Quantum free energy of a uniaxial quartic trap at T = 1/2

With ħ and Boltzmann's constant 1, H = (p_x² + p_y² + p_z²)/2 + V on the whole of space, and V = 2x² + 2y² − 2z² + (1/2)(x² + y² + z²)². Bound F = −T ln Z, where Z = tr e^(−H/T).

Bounds are rounded outwards (lower ones down, upper ones up), and the gaps between them come from the printed numbers, unless stated otherwise.

Expanded, V = (1/2)x⁴ + x²y² + x²z² + (1/2)y⁴ + y²z² + (1/2)z⁴ + 2x² + 2y² − 2z².

Take a Gaussian state centred at 0 with covariances [1/5, 0, 0; 0, 1/5, 0; 0, 0, 7/10] in position and [14/11, 0, 0; 0, 14/11, 0; 0, 0, 7/11] in momentum. By Wick, ⟨x⁴⟩ = 3/25, ⟨x²y²⟩ = 1/25, ⟨x²z²⟩ = 7/50, ⟨y⁴⟩ = 3/25, ⟨y²z²⟩ = 7/50, ⟨z⁴⟩ = 147/100, ⟨x²⟩ = 1/5, ⟨y²⟩ = 1/5 and ⟨z²⟩ = 7/10, so ⟨H⟩ = 35/22 + 3/50 + 1/25 + 7/50 + 3/50 + 7/50 + 147/200 + 2/5 + 2/5 − 7/5 = 953/440. The covariances' product has eigenvalues (n + ½)² = 14/55, 14/55, 49/110, and those Bose occupations give the entropy S = Σ[(n + 1)ln(n + 1) − n ln n] ≈ 0.5379. Any state has ⟨H⟩ − TS ≥ F (Gibbs–Bogoliubov), so F ≤ 1.8970.

Oscillator states |n,m,l⟩ of frequencies 8/3, 8/3 and 1 have ⟨H⟩ = (27/256)n² + (9/64)nm + (3/8)nl + (27/256)m² + (3/8)ml + (3/4)l² + (1879/768)n + (1879/768)m − (3/8)l + 391/192, whose lowest values are 2.036, 2.411, 4.286, 4.589, 4.589, 5.339, 5.339. By Peierls's inequality their Boltzmann factors sum to at most Z, so all those with n, m, l ≤ 9 together give F ≤ 1.8343.

From below, V = (25/6)x² + (25/6)y² + (1/6)z² − 169/72 + P with P = (1/2)(x² + y² + z² − 13/6)² ≥ 0. Dropping P lowers every level, and leaves a harmonic well with floor −169/72 and ω² = 1/3, 25/3, 25/3. The floor plus Σ T ln(2 sinh(ω/2T)), about −2.3472 + 0.0994 + 1.4418 + 1.4418, gives F ≥ 0.6358.

Another split, picked for its gap in a larger basis, is V = (13/2)x² + (13/2)y² + (5/2)z² − 81/8 + P with P = (1/2)(x² + y² + z² − 9/2)². Now keep P, and let Π project on the harmonic well's states of few quanta. The levels of ΠHΠ bound F from above. Replacing P by the smaller PΠ(ΠPΠ)⁻¹ΠP (Bazley–Fox) bounds it from below, and changes only finitely many harmonic levels, so the rest sum exactly. Gaps are relative to the estimated mean energy above V's minimum, Δ ≈ 3.97.
quanta | states | F ≥ | F ≤ | gap/Δ | time
1 | 4 | −1.179 | 2.558 | 94% | <0.01 s
2 | 10 | 0.534 | 1.938 | 35% | <0.01 s
3 | 20 | 1.393 | 1.767 | 9.4% | 0.01 s
4 | 35 | 1.574 | 1.638 | 1.6% | 0.02 s
6 | 84 | 1.5962 | 1.6006 | 0.11% | 0.06 s
8 | 165 | 1.5969 | 1.5981 | 0.030% | 0.2 s
11 | 364 | 1.597112 | 1.597190 | 0.0020% | 1 s
14 | 680 | 1.5971255 | 1.5971294 | 9.8×10⁻⁵% | 3 s
With 84 states the first levels lie in [1.792, 1.797], [2.198, 2.205], [3.66, 3.69], [4.465, 4.468], [4.465, 4.468], [5.068, 5.076], [5.068, 5.076]. With the first split, 84 states would leave an unrounded gap of 5.3% of Δ. That split's harmonic bound beats the first row's lower bound.

These are the bounds on F over a range of temperatures, with each simple method's parameters chosen anew.
T | harmonic: F ≥ | 680 states | Gaussian: F ≤ | Peierls: F ≤
1 | −0.054 | [1.043, 1.044] | 1.413 | 1.297
1/2 | 0.635 | [1.597, 1.598] | 1.897 | 1.835
1/4 | 0.836 | [1.748, 1.749] | 1.988 | 1.978
1/8 | 0.891 | [1.788, 1.789] | 1.998 | 1.994